Handy–Bessis bounds for the well 2x⁶ + 0.25x⁵ + x⁴ + 2x²

A particle on the whole line has H = p² + V, with V = 2x⁶ + 0.25x⁵ + x⁴ + 2x² and ħ = 2m = 1. Bound the lowest level, E₀.

Bounds, including derived ones, are rounded outwards (lower ones down, upper ones up). Widths come from the printed numbers.

The lowest state has no node, so μₜ = ∫xᵗψ dx are the moments of a positive measure. For a test function h, (H − E)h = R with
  R = −h″ + (2x⁶ + 0.25x⁵ + x⁴ + 2x² − E)h.
At E = E₀, ∫Rψ dx = 0. Taking h = xᵗ gives
  2μₜ₊₆ + 0.25μₜ₊₅ + μₜ₊₄ + 2μₜ₊₂ − Eμₜ − t(t − 1)μₜ₋₂ = 0
With μ₀ = 1, in terms of E, μ₁, μ₂, μ₃, μ₄ and μ₅,
  μ₆ = 0.5E − μ₂ − 0.5μ₄ − 0.125μ₅
  μ₇ = (−4E + 32Eμ₁ + 8μ₂ − 64μ₃ + 4μ₄ − 31μ₅)/64
  μ₈ = (512 − 124E − 32Eμ₁ + 248μ₂ + 256Eμ₂ + 64μ₃ − 388μ₄ + 63μ₅)/512
  μ₉ = (−512 + 252E + 12288μ₁ − 992Eμ₁ − 504μ₂ − 256Eμ₂ + 1984μ₃ + 2048Eμ₃ + 260μ₄ − 3167μ₅)/4096

Their Hankel matrix must be positive. For instance,
  μ₄μ₆ − μ₅² = 0.5Eμ₄ − μ₂μ₄ − 0.5μ₄² − 0.125μ₄μ₅ − μ₅² ≥ 0
Where that fails, some h has R > 0, which the integral above forbids at E₀. At E = 1.6,
  h = x⁴ − 4x² + 4.9
  h″ = 12x² − 8
  R = 2x¹⁰ + 0.25x⁹ − 7x⁸ − x⁷ + 7.8x⁶ + 1.225x⁵ − 4.7x⁴ + 4.2x² + 0.16
R is positive, with minimum 0.16 at x = 0. As h > 0 too, the local energy E + R/h exceeds E, and E₀ > 1.6 (Barta).
At E = 2.02,
  h = x⁶ − 8.5x⁴ − 0.2x³ + 25x² + 0.4x − 24.8
  h″ = 30x⁴ − 102x² − 1.2x + 50
  R = 2x¹² + 0.25x¹¹ − 16x¹⁰ − 2.525x⁹ + 43.45x⁸ + 6.85x⁷ − 43.52x⁶ − 6.2x⁵ + 12.37x⁴ + 1.204x³ + 1.9x² + 0.392x + 0.096
R is positive, with minimum 0.076 at x ≈ −0.0996. Here h changes sign at x ≈ −1.52 and 1.57. Kept only where h < 0, so that hR < 0, the test function is a trial state of energy below E, so E₀ < 2.02.
The table has the best bounds found as more moments are used, each with an exactly checked h. Diagonalization guides the search for E. The interval's width is relative to the first excitation energy, E₁ − E₀ ≈ 4.78.

moments up to | matrix size | E₀ | width | seconds
x⁶ | 4 | ≥ −0.1 | — | 0.01
x⁸ | 5 | ≥ −0.1 | — | 0.02
x¹⁰ | 6 | ≥ 1.71 | — | 0.02
x¹² | 7 | [1.71, 2.004] | 0.062 | 0.03
x¹⁴ | 8 | [1.90, 1.985] | 0.018 | 0.03
x¹⁶ | 9 | [1.947, 1.985] | 0.0079 | 0.04
x²⁰ | 11 | [1.951, 1.9655] | 0.0030 | 0.06
x²⁴ | 13 | [1.96213, 1.96288] | 1.6×10⁻⁴ | 0.09
x²⁸ | 15 | [1.962426, 1.96253] | 2.2×10⁻⁵ | 0.1
x³² | 17 | [1.962431, 1.9624545] | 4.9×10⁻⁶ | 0.2
x⁴⁰ | 21 | [1.96245034, 1.96245054] | 4.2×10⁻⁸ | 0.3

Any positive factor may multiply both the measure and the test function, which changes the recursion. With moments up to x¹², and factors scaled to the diagonalized state's size:

factor | E₀ | width
exp(−0.5x²) | [1.930, 2.17] | 0.050
exp(−x²) | [1.87, 2.03] | 0.033
exp(−3x²) | [1.81, 2.42] | 0.13
exp(−0.4x⁴) | ≤ 5.8 | —
exp(−x⁴) | ≤ 2.6 | —
exp(−3x⁴) | ≤ 3.1 | —

With the factor exp(−x²),
  R = −h″ + 4xh′ + (2x⁶ + 0.25x⁵ + x⁴ − 2x² + 2 − E)h
  2μₜ₊₆ + 0.25μₜ₊₅ + μₜ₊₄ − 2μₜ₊₂ + [2(2t + 1) − E]μₜ − t(t − 1)μₜ₋₂ = 0
At E = 1.84,
  h = x⁶ − 6x⁴ + 2x² − x + 29
  h′ = 6x⁵ − 24x³ + 4x − 1
  h″ = 30x⁴ − 72x² + 4
  R = 2x¹² + 0.25x¹¹ − 11x¹⁰ − 1.5x⁹ − 4x⁸ − 1.5x⁷ + 95.91x⁶ + 6.25x⁵ − 101.96x⁴ + 2x³ + 30.32x² − 4.16x + 0.64
R is positive, with minimum 0.40 at x ≈ 0.723. Also h > 0, so E₀ > 1.84.
At E = 2.05,
  h = x⁴ + 0.1x³ + 0.1x − 4.7
  h′ = 4x³ + 0.3x² + 0.1
  h″ = 12x² + 0.6x
  R = 2x¹⁰ + 0.45x⁹ + 1.025x⁸ + 0.3x⁷ − 11.375x⁶ − 1.275x⁵ + 11.25x⁴ + 0.995x³ − 2.6x² − 0.205x + 0.235
R is positive, with minimum 0.027 at x ≈ 0.372. Here h changes sign at x ≈ −1.51 and 1.44, so E₀ < 2.05.

moments up to | E₀ with this factor | width | seconds
x⁶ | ≥ 1.4 | — | 0.01
x⁸ | [1.59, 2.7] | 0.23 | 0.02
x¹⁰ | [1.59, 2.03] | 0.092 | 0.02
x¹² | [1.87, 2.03] | 0.033 | 0.03
x¹⁴ | [1.952, 2.03] | 0.016 | 0.03
x¹⁶ | [1.952, 1.968] | 0.0033 | 0.04
x²⁰ | [1.96216, 1.9643] | 4.5×10⁻⁴ | 0.06
x²⁴ | [1.96221, 1.962479] | 5.6×10⁻⁵ | 0.09
x²⁸ | [1.962443, 1.962473] | 6.3×10⁻⁶ | 0.1
x³² | [1.9624487, 1.9624514] | 5.6×10⁻⁷ | 0.2
x⁴⁰ | [1.96245038, 1.96245043] | 1.0×10⁻⁸ | 0.3

E₀ is concave in the coefficient of x⁵ in V, with slope ⟨x⁵⟩. The same method gives E₀ ≥ 1.9629794 at 0.15 and E₀ ≥ 1.9616549 at 0.35. The chords to E₀ ≤ 1.96245043 at 0.25 put ⟨x⁵⟩ in [−0.0080, −0.0052], and diagonalization gives −0.0066.

Perturbation theory about the oscillator 4x², whose lowest state is exp(−x²), multiplies that state by 1 + h₁ + h₂ + …, with
  h₁ = (−30x − 75x² − 20x³ − 210x⁴ − 12x⁵ − 80x⁶)/960
Its partial sums, of the terms as rounded, compare with the best bounds on E₀ as follows.

order | energy term | sum | (sum − nearer bound)/(E₁ − E₀)
0 and 1 | 69/32 ≈ 2.156 | 2.156 | 0.040
2 | ≈ −0.870 | 1.286 | −0.14
3 | ≈ 5.456 | 6.742 | 1.0
4 | ≈ −62.221 | −55.479 | −12

Let E* be the lowest level for V = 2x⁶ + 0.25x⁵ + x⁴ + x². With test functions exp(−x²) h,
  R = −h″ + 4xh′ + (2x⁶ + 0.25x⁵ + x⁴ − 3x² + 2 − E)h
  2μₜ₊₆ + 0.25μₜ₊₅ + μₜ₊₄ − 3μₜ₊₂ + [2(2t + 1) − E]μₜ − t(t − 1)μₜ₋₂ = 0
  μ₆ = −1 + 0.5E + 1.5μ₂ − 0.5μ₄ − 0.125μ₅
  μ₇ = (8 − 4E − 192μ₁ + 32Eμ₁ − 12μ₂ + 96μ₃ + 4μ₄ − 31μ₅)/64
  μ₈ = (760 − 124E + 192μ₁ − 32Eμ₁ − 2932μ₂ + 256Eμ₂ − 96μ₃ + 892μ₄ + 63μ₅)/512
At E = 1.6,
  h = x⁶ − 7x⁴ + 7x² − 0.8x + 36
  h′ = 6x⁵ − 28x³ + 14x − 0.8
  h″ = 30x⁴ − 84x² + 14
  R = 2x¹² + 0.25x¹¹ − 13x¹⁰ − 1.75x⁹ + 4x⁸ + 0.15x⁷ + 124.2x⁶ + 8.2x⁵ − 129.8x⁴ + 2.4x³ + 34.8x² − 3.52x + 0.4
R is positive, with minimum 0.31 at x ≈ 0.0513. Also h > 0, so E* > 1.6.
At E = 1.86,
  h = x⁴ + 0.1x³ − 0.4x² + 0.1x − 4.2
  h′ = 4x³ + 0.3x² − 0.8x + 0.1
  h″ = 12x² + 0.6x − 0.8
  R = 2x¹⁰ + 0.45x⁹ + 0.225x⁸ + 0.2x⁷ − 11.775x⁶ − 1.25x⁵ + 13.14x⁴ + 0.914x³ − 2.656x² − 0.186x + 0.212
R is positive, with minimum 0.030 at x ≈ 0.341. Here h changes sign at x ≈ −1.54 and 1.46, so E* < 1.86.
Moments up to x⁴⁰ put E* in [1.74820106, 1.74820111], and E* − E₀ in [−0.21424937, −0.21424927].